From D towards DQG, one inequality at a time: sulfur trioxide (SO₃) with S–O1 at 1.7 Å, (8e, 6o)

The model geometry is planar D3h, with these bond lengths in Å: each S–O 1.44. From there S–O1 is set to 1.7 Å, the pieces moving rigidly. H is the Coulomb Hamiltonian of 8 electrons in the 6 natural orbitals of a ¹A₁ CASSCF/def2-SVP solution, with 16 inner orbitals (9 a₁, 1 b₁, 6 b₂) kept full. This finite model is defined by its integrals in double precision, and its lower bounds say nothing about the continuum.

Orbitals (C2v labels; main atomic weights):
1 (b₁): π(S–O2, S–O3); O2/O3 2p 60%, S 3p 39%
2 (a₂): nonbonding π; O2/O3 2p 97%
3 (a₁): σ(S–O1); O1 2p 54%, S 3p 17%
4 (b₁): mixed π; O1 2p 80%, S 3p 11%
5 (b₁): π*(S–O); S 3p 45%, O2/O3 2p 26%, non-valence 10%
6 (a₁): σ*(S–O1); O1 2p 43%, S 3s 23%

The determinant Φ with occupations |222200⟩ lies at −621.5904 hartree. E is H's lowest singlet eigenvalue, in millihartree (mEh) from there, and −E will be called the correlation energy. Starting from the D lower bound, how much does each short violated inequality of type Q or G buy?

Energy bounds are rounded outwards (lower ones down, upper ones up). The gaps and percentages that follow come from the printed numbers.

⟨H⟩ is linear in the one- and two-electron density matrices (the moments), so its minimum under conditions that every state obeys is a lower bound, here certified in interval arithmetic. The minimizing moments are called the optimum. With annihilators a, occupations n = a†a and their total N, ⟨B†B⟩ ≥ 0 for any linear combination B of monomials aa (D), a†a† (Q) or a†a (G). The moments are spin-invariant, and obey the sum rules ⟨X(N − 8)⟩ = ⟨XS_z⟩ = 0 for X = 1 or a†a.

Full CI (37 ¹A₁ functions) gives a state Ψ with the leading weights |222200⟩ 0.928, |221111⟩ 0.030, |222020⟩ 0.019, |220202⟩ 0.014, |202220⟩ 0.0024, |220022⟩ 0.0018 and occupations 1.996, 1.995, 1.935, 1.924, 0.083, 0.067. Ψ proves E ≤ −95.39 and is numerically exact, so a lower bound's gap to that is its own slack. D gives E ≥ −3889.7, a gap of 3978% of the correlation energy, and DQG gives E ≥ −100.50 (5.4%, in 0.07 s). Each step below finds a few monomials that expose a violation in the last optimum, imposes the condition on all their combinations (a small block of its matrix), and minimizes again. Progress is given as a share of the way from D to DQG. Moments are uncertified, and those of the D optimum include the occupations 3.802, 0.000, 2.720, 0.066, 0.133, 1.280.

Step 1. The optimum violates G on orbitals 1 [π(S–O2, S–O3)] and 3 [σ(S–O1)]. For B = a†₁↑a₃↓, B†B = (1−n₁↑)n₃↓ = n₃↓ − n₁↑n₃↓ has the mean 0.002 in Ψ, but −3.805 in that optimum. Then E ≥ −3717.4, up by 172.3, and 4.5% of the way.

Step 2. The optimum violates G on orbitals 2 [nonbonding π] and 3 [σ(S–O1)]. For B = a†₂↑a₃↓, B†B = (1−n₂↑)n₃↓ = n₃↓ − n₂↑n₃↓ has the mean 0.002 in Ψ, but −2.634 in that optimum. Then E ≥ −3578.3, up by 139.1, and 8.2% of the way.

Step 3. The optimum violates G on orbitals 1 [π(S–O2, S–O3)] and 4 [mixed π]. For B = a†₁↑a₄↓, B†B = (1−n₁↑)n₄↓ = n₄↓ − n₁↑n₄↓ has the mean 0.002 in Ψ, but −4.547 in that optimum. Then E ≥ −3394.1, up by 184.2, and 13% of the way.

Step 4. The optimum violates G on orbitals 2 [nonbonding π] and 4 [mixed π]. For B = a†₄↑a₂↓, B†B = n₂↓(1−n₄↑) = n₂↓ − n₂↓n₄↑ has the mean 0.038 in Ψ, but −3.310 in that optimum. Then E ≥ −3017.9, up by 376.2, and 23% of the way.

Step 5. The optimum violates G on orbitals 1 [π(S–O2, S–O3)], 3 [σ(S–O1)] and 6 [σ*(S–O1)]. Take B₁ = a†₃↑a₁↓ and B₂ = a†₆↑a₁↓.
rounded mean of | Ψ | after step 4
B₁†B₁ = n₁↓(1−n₃↑) = n₁↓ − n₁↓n₃↑ | 0.032 | −0.234
B₂†B₂ = n₁↓(1−n₆↑) = n₁↓ − n₁↓n₆↑ | 0.965 | −0.327
B₁†B₂ = −n₁↓a†₆↑a₃↑ | 0.000 | −1.026
The last column's −0.327 for B₂ is already impossible, and the cross term makes it worse. For B = B₁ + B₂, ⟨B†B⟩ = −0.234 − 0.327 − 2×1.026 = −2.613, against 0.997 in Ψ. Then E ≥ −2797.3, up by 220.6, and 29% of the way.

Step 6. The optimum violates G on orbitals 2 [nonbonding π], 4 [mixed π] and 5 [π*(S–O)]. Take B₁ = a†₅↑a₂↑ and B₂ = a†₄↑a₂↑.
rounded mean of | Ψ | after step 5
B₁†B₁ = n₂↑(1−n₅↑) = n₂↑ − n₂↑n₅↑ | 0.958 | 0.259
B₂†B₂ = n₂↑(1−n₄↑) = n₂↑ − n₂↑n₄↑ | 0.038 | −0.055
B₁†B₂ = −n₂↑a†₄↑a₅↑ | 0.000 | −0.983
The last column's −0.055 for B₂ is already impossible, and the cross term makes it worse. For B = B₁ + B₂, ⟨B†B⟩ = 0.259 − 0.055 − 2×0.983 = −1.762, against 0.996 in Ψ. Then E ≥ −2766.2, up by 31.1, and 30% of the way.

Step 7. The optimum violates G on orbitals 2 [nonbonding π] and 6 [σ*(S–O1)]. For B = a†₂↑a₆↓, B†B = (1−n₂↑)n₆↓ = n₆↓ − n₂↑n₆↓ has the rounded mean 0.000 in Ψ, but −0.706 in that optimum. Then E ≥ −2679.9, up by 86.3, and 32% of the way.

Step 8. The optimum violates G on orbitals 1 [π(S–O2, S–O3)] and 2 [nonbonding π]. Take B₁ = a†₂↓a₁↓ and B₂ = a†₁↑a₂↑.
rounded mean of | Ψ | after step 7
B₁†B₁ = n₁↓(1−n₂↓) = n₁↓ − n₁↓n₂↓ | 0.003 | −0.115
B₂†B₂ = (1−n₁↑)n₂↑ = n₂↑ − n₁↑n₂↑ | 0.002 | −0.124
B₁†B₂ = a†₁↓a₂↓a†₁↑a₂↑ = a†₁↑a†₁↓a₂↓a₂↑ | 0.002 | −1.034
The last column's −0.124 for B₂ is already impossible, and the cross term makes it worse. For B = B₁ + B₂, ⟨B†B⟩ = −0.115 − 0.124 − 2×1.034 = −2.307, against 0.009 in Ψ. Then E ≥ −2607.1, up by 72.8, and 34% of the way.

Step 9. The optimum violates G on orbitals 1 [π(S–O2, S–O3)], 4 [mixed π] and 5 [π*(S–O)]. Take B₁ = a†₄↑a₁↓ and B₂ = a†₅↑a₁↓.
rounded mean of | Ψ | after step 8
B₁†B₁ = n₁↓(1−n₄↑) = n₁↓ − n₁↓n₄↑ | 0.038 | −0.081
B₂†B₂ = n₁↓(1−n₅↑) = n₁↓ − n₁↓n₅↑ | 0.958 | −0.168
B₁†B₂ = −n₁↓a†₅↑a₄↑ | 0.000 | −0.915
The last column's −0.168 for B₂ is already impossible, and the cross term makes it worse. For B = B₁ + B₂, ⟨B†B⟩ = −0.081 − 0.168 − 2×0.915 = −2.079, against 0.996 in Ψ. Then E ≥ −2481.1, up by 126.0, and 37% of the way.

Step 10. The optimum violates G on orbitals 1 [π(S–O2, S–O3)] and 3 [σ(S–O1)]. Take B₁ = a†₁↑a₃↑ and B₂ = a†₃↓a₁↓.
rounded mean of | Ψ | after step 9
B₁†B₁ = (1−n₁↑)n₃↑ = n₃↑ − n₁↑n₃↑ | 0.002 | −0.051
B₂†B₂ = n₁↓(1−n₃↓) = n₁↓ − n₁↓n₃↓ | 0.032 | −0.063
B₁†B₂ = a†₃↑a₁↑a†₃↓a₁↓ = a†₃↑a†₃↓a₁↓a₁↑ | 0.002 | 1.410
The last column's −0.063 for B₂ is already impossible, and the cross term makes it worse. For B = B₁ − B₂, ⟨B†B⟩ = −0.051 − 0.063 − 2×1.410 = −2.934, against 0.030 in Ψ. Then E ≥ −2470.8, up by 10.3, and 37% of the way.

Some later steps, taken in the same way:
step | type | the block's lowest eigenvalue | E ≥ | of the way | gap over −E
15 | G | −0.58 | −2032.8 | 49% | 2031%
20 | Q | −0.42 | −1932.4 | 52% | 1926%
30 | G | −0.50 | −1623.4 | 60% | 1602%
40 | Q | −0.31 | −1351.5 | 67% | 1317%

At step 10, withdrawing the block of step 1, 2, 3, 4, 5, 6, 7, 8, 9 or 10 would cost under 0.1, 473.6, 67.1, 343.4, 528.6, 2.7, 158.1, 188.9, 136.3 or 10.3 mEh. After step 40, the whole matrices still have an eigenvalue of −0.66 in Q and −2.3 in G.